Two qubits with YY coupling, and one mode with bond coupling

With Pauli matrices X, Y, Z and an untruncated oscillator a, in units of a's quantum,
H = Z₁ + Z₂ + 0.25Y₁Y₂ + a†a + 0.5Y₁Y₂(a + a†).
Bound the ground energy E from below, by sums of squares and by constraints on the ground state's moments.

Bounds are rounded outwards (lower ones down, upper ones up). Gaps and percentages come from the printed numbers, unless stated otherwise.

H is real and commutes with Z₁Z₂ and the relabelling (2 → 1, 1 → 2). A Ritz state with up to 6 quanta gives E ≤ −2.07096333, which is S ≈ 0.0554 below the uncoupled level at −2.0156. Dropping the square A†A with A = 0.5Y₁Y₂ + a leaves −0.25 + Z₁ + Z₂ + 0.25Y₁Y₂, so E ≥ −2.2656, a gap of 3.5 S.

Any other squares A†A may be dropped too, if what remains acts on the qubits alone. Letting A combine a, a† and qubit operators of the same symmetry gives −2.0721, closing 99% of that gap. No single further pair of terms, a symmetrized Pauli operator times a lowering and a raising operator, gains much.

Pruned and rounded, such a certificate is H = R + Σ Qᵢⱼvᵢ†vⱼ, with Q positive semidefinite and given by its lower triangle:
v = (i(X₁Y₂ + Y₁X₂), Y₁Y₂, Z₁Z₂, a, a†),
Q = [0.242; 0.5, 1.047; 0.063, 0.125, 0.02; 0.098, 0.302, −0.028, 0.958; 0.098, 0.198, 0.028, 0, 0.042].
Expanding reproduces H's terms with oscillators, here up to adjoints and relabelling:
Y₁Y₂a: 0.302 + 0.198 = 0.5
a†a: 0.958 + 0.042 = 1
iX₁Y₂a: −0.098 + 0.098 = 0
Z₁Z₂a: −0.028 + 0.028 = 0
What remains is R = −1.593 + 0.25(X₁X₂ + Y₁Y₂) − 0.484Z₁Z₂, whose lowest eigenvalue gives E ≥ −2.077. This short version closes 97% of the first gap.

Allowing every A that is linear in the oscillator is the same as minimizing ⟨H⟩ over moments of degree 2 with all ⟨A†A⟩ ≥ 0, and gives −2.070996. An eigenstate also has ⟨[H, O]⟩ = 0, which that optimum violates. Of the most violated cases, these four gain most, with shares from unrounded bounds:
[H, Y₁Y₂a²] = −a − 2i(X₁Y₂a² + Y₁X₂a²) − 2Y₁Y₂a² has the mean −8.7e-4. Imposed alone, it closes under 1% of what is left.
[H, X₁X₂a²] = Z₁Z₂a − 2X₁X₂a² + 2i(X₁Y₂a² + Y₁X₂a²) has the mean 8.7e-4. Imposed alone, it closes under 1% of what is left.
[H, X₁X₂a] = 0.5Z₁Z₂ − X₁X₂a + 2i(X₁Y₂a + Y₁X₂a) has the mean −4.2e-4. Imposed alone, it closes under 1% of what is left.
[H, Y₁Y₂a] = −0.5 − 2i(X₁Y₂a + Y₁X₂a) − Y₁Y₂a has the mean 4.2e-4. Imposed alone, it closes under 1% of what is left.
A ground state has ⟨O†[H, O]⟩ ≥ 0 as well, since O cannot lower its energy. One case limits the fourth moment:
O = a²: ⟨Y₁Y₂a†²a + 2a†²a²⟩ ≤ 0.

In the table O runs over the products whose commutator fits the degree, and ⟨Oᵢ†[H, Oⱼ]⟩ is a positive matrix.
constraints | moments | lower bound | gap/S | time
degree 2: squares | 21 | −2.070996 | 5.9e-4 | 9 ms
and [H, O] | 21 | −2.070977 | 2.5e-4 | 9 ms
and O†[H, O] | 21 | −2.070977 | 2.5e-4 | 20 ms
degree 4: squares alone | 50 | −2.070996 | 5.9e-4 | 20 ms
and O†[H, O] for O = a² | 50 | −2.07096342 | 1.6e-6 | 20 ms
and [H, O] | 50 | −2.07096339 | 1.1e-6 | 20 ms
and O†[H, O] | 50 | −2.07096335* | 3.6e-7 | 70 ms
*Proved, but the solver was too inaccurate to tell whether these constraints give more.
Squares of degree 4 alone gain nothing, as their quartic terms cannot cancel. The solver's residuals are bounded with the ground state's ‖aᵏψ‖ ≤ 0.5ᵏ, which follows from taking those powers for O. Maximizing ⟨H⟩ under the last row's constraints gives E ≤ −2.0709633 with no trial state.

With ⟨H⟩ held below the Ritz bound, the sixth row encloses these moments of the equal mixture of ground states:
moment | first row's optimum (uncertified) | proved
⟨Z₁⟩ | −0.968 | [−0.9679, −0.9678]
⟨Y₁Y₂⟩ | −0.150 | [−0.1497, −0.1496]
⟨Y₁Y₂a⟩ | −0.117 | [−0.1166, −0.1164]
⟨a²⟩ | 0.058 | [0.0582, 0.0583]
⟨a†a⟩ | 0.019 | [0.0186, 0.0187]